Quantum bond vibrations in a C₁₃H₉⁺ skeleton with one four-membered ring and two six-membered rings

In a Su–Schrieffer–Heeger model without Coulomb terms, 12 π electrons in all, each of spin ½, move on 13 carbon atoms, bonded along 1–2–3–4–5–6–7–8–9–6, 2–7, 3–13–12–11–10–4. The one-electron matrix h has −t on each of the 15 bonds, and each t is the coordinate of its own untruncated oscillator, with the potential (t − 1)²/κ and the quantum ω. In units of an unstrained bond's hopping, κ = 0.4 and ω = 0.1. Enclose the ground energy E, counted from the free oscillators' zero-point energy.

Bounds are rounded outwards (lower ones down, upper ones up), and both terms of a bond's energy are rounded so as to lower it. The tables' gaps come from the printed numbers.

At t = 1, det(x + h) = x(x − 2)(x + 2)(x¹⁰ − 11x⁸ + 37x⁶ − 49x⁴ + 24x² − 3). The occupied Hückel levels are −2.494, −2.000, −1.506, −1.274, −0.838, −0.432, which give −17.088. A Lewis structure that doubles 2–7, 3–13, 4–10, 5–6, 8–9, 11–12, at t = 1.4, gives E ≤ −6·2.4 = −14.4.

At any geometry the electrons' energy is at least −tr|X| − μ, with X = h − μ, and tr|X| ≤ tr(A + XA⁻¹X)/2 for every matrix A > 0. That is quadratic in the t's, so H lies above a set of softened harmonic oscillators. For μ = 0 and a diagonal A, each atom adds −A/2. A bond gains −ct², with c the mean of 1/A on its two atoms, and its ground energy is −c/(1 − κc) + (ω/2)(√(1 − κc) − 1).
A = 1.9, as in McClelland's bound, gives E ≥ −13·0.95 − 15(0.6667 + 0.0056) = −22.4345. Better, take A = 1.3 on the one atom with one bond, 1.8 on the seven atoms with two bonds and 2.2 on the five atoms with three bonds:
one bond of type 1–3: c = 175/286, 1 − κc = 108/143, energy −0.8102 − 0.0066
four bonds of type 2–2: c = 5/9, 1 − κc = 7/9, energy −0.7143 − 0.006
six bonds of type 2–3: c = 50/99, 1 − κc = 79/99, energy −0.633 − 0.0054
four bonds of type 3–3: c = 5/11, 1 − κc = 9/11, energy −0.5556 − 0.0048
So E ≥ −(1·1.3 + 7·1.8 + 5·2.2)/2 − 1·0.8168 − 4·0.7203 − 6·0.6384 − 4·0.5604 = −22.22.

From above, relaxing the bonds to t = 1 + κp, with p the bond order, moves the levels to −3.02, −2.46, −1.86, −1.57, −1.08, −0.63, at an elastic cost of 2.087. From the unrounded levels, that determinant gives E ≤ −19.156, and mixing in states with one phonon and one electron–hole pair gives E ≤ −19.194 (20 ms). The unrounded levels' HOMO–LUMO gap goes from 0.432 to 0.629. The tables give upper minus lower bound relative to the upper bound's gain over Hückel, here 2.106. The choice A = |X|, with μ at the Fermi level, makes the inequality exact at one geometry. At the relaxed one its diagonal is 1.07, 2.00, 1.90, 1.96, 1.57, 1.84, 1.69, 1.49, 1.41, 1.63, 1.68, 1.67, 1.65. The first two rows are worked above, and each later bound is a separate certificate with a full matrix A.
A | E ≥ | gap
a number | −22.4345 | 154%
by number of bonds | −22.22 | 144%
|X| with every t ≈ 1.23 | no bound: the oscillators are unstable | undefined
|X| at the relaxed geometry | −19.333 | 6.6%
optimized (30 ms) | −19.324 | 6.2%

At the relaxed geometry the comparison potential touches the true one and is convex, so for classical nuclei that geometry is the global minimum (to 10⁻⁶ in energy). The optimized A leaves frequencies of 0.47, 0.66, 0.69, 0.73, 0.76, 0.78, 0.80, 0.81, 0.83, 0.83, 0.86, 0.87, 0.89, 0.90, 0.91 times ω. Against the determinant it loses 0.168, 4.0% of that in the potential's minimum and 96.0% in zero-point energy, while the phonon admixture gains 0.038. Uncertified:
bonds | Hückel p | relaxed t | mean t in the lower bound
1–2 | 0.72 | 1.30 | 1.30
2–3 | 0.39 | 1.14 | 1.15
2–7 | 0.52 | 1.21 | 1.20
3–4 | 0.56 | 1.23 | 1.22
3–13 | 0.63 | 1.25 | 1.25
4–5 | 0.46 | 1.17 | 1.18
4–10 | 0.60 | 1.24 | 1.24
5–6 | 0.77 | 1.32 | 1.31
6–7 | 0.39 | 1.16 | 1.16
6–9 | 0.35 | 1.11 | 1.12
7–8 | 0.45 | 1.17 | 1.17
8–9 | 0.70 | 1.31 | 1.30
10–11 | 0.68 | 1.27 | 1.27
11–12 | 0.65 | 1.26 | 1.25
12–13 | 0.67 | 1.27 | 1.27

one change | range of relaxed t | E ≥, relaxed A | E ≥, optimized A | E ≤ | gap
ω = 0.03 | as above | −19.210 | −19.209 | −19.168 | 2.0%
ω = 0.3 | as above | −19.684 | −19.628 | −19.256 | 17%
ω = 0.5 | as above | −20.034 | −19.907 | −19.307 | 27%
ω = 1 | as above | −20.912 | −20.543 | −19.405 | 49%
κ = 0.1 | 1.03 to 1.08 | −17.650 | −17.649 | −17.613 | 6.9%
κ = 0.2 | 1.06 to 1.16 | −18.211 | −18.208 | −18.139 | 6.6%
κ = 0.3 | 1.09 to 1.24 | −18.771 | −18.767 | −18.666 | 6.4%
κ = 1.2 | 1.19 to 2.05 | unstable | −23.853 | −23.471 | 6.0%
κ = 1.5 | 1.19 to 2.35 | unstable | −25.584 | −25.096 | 6.1%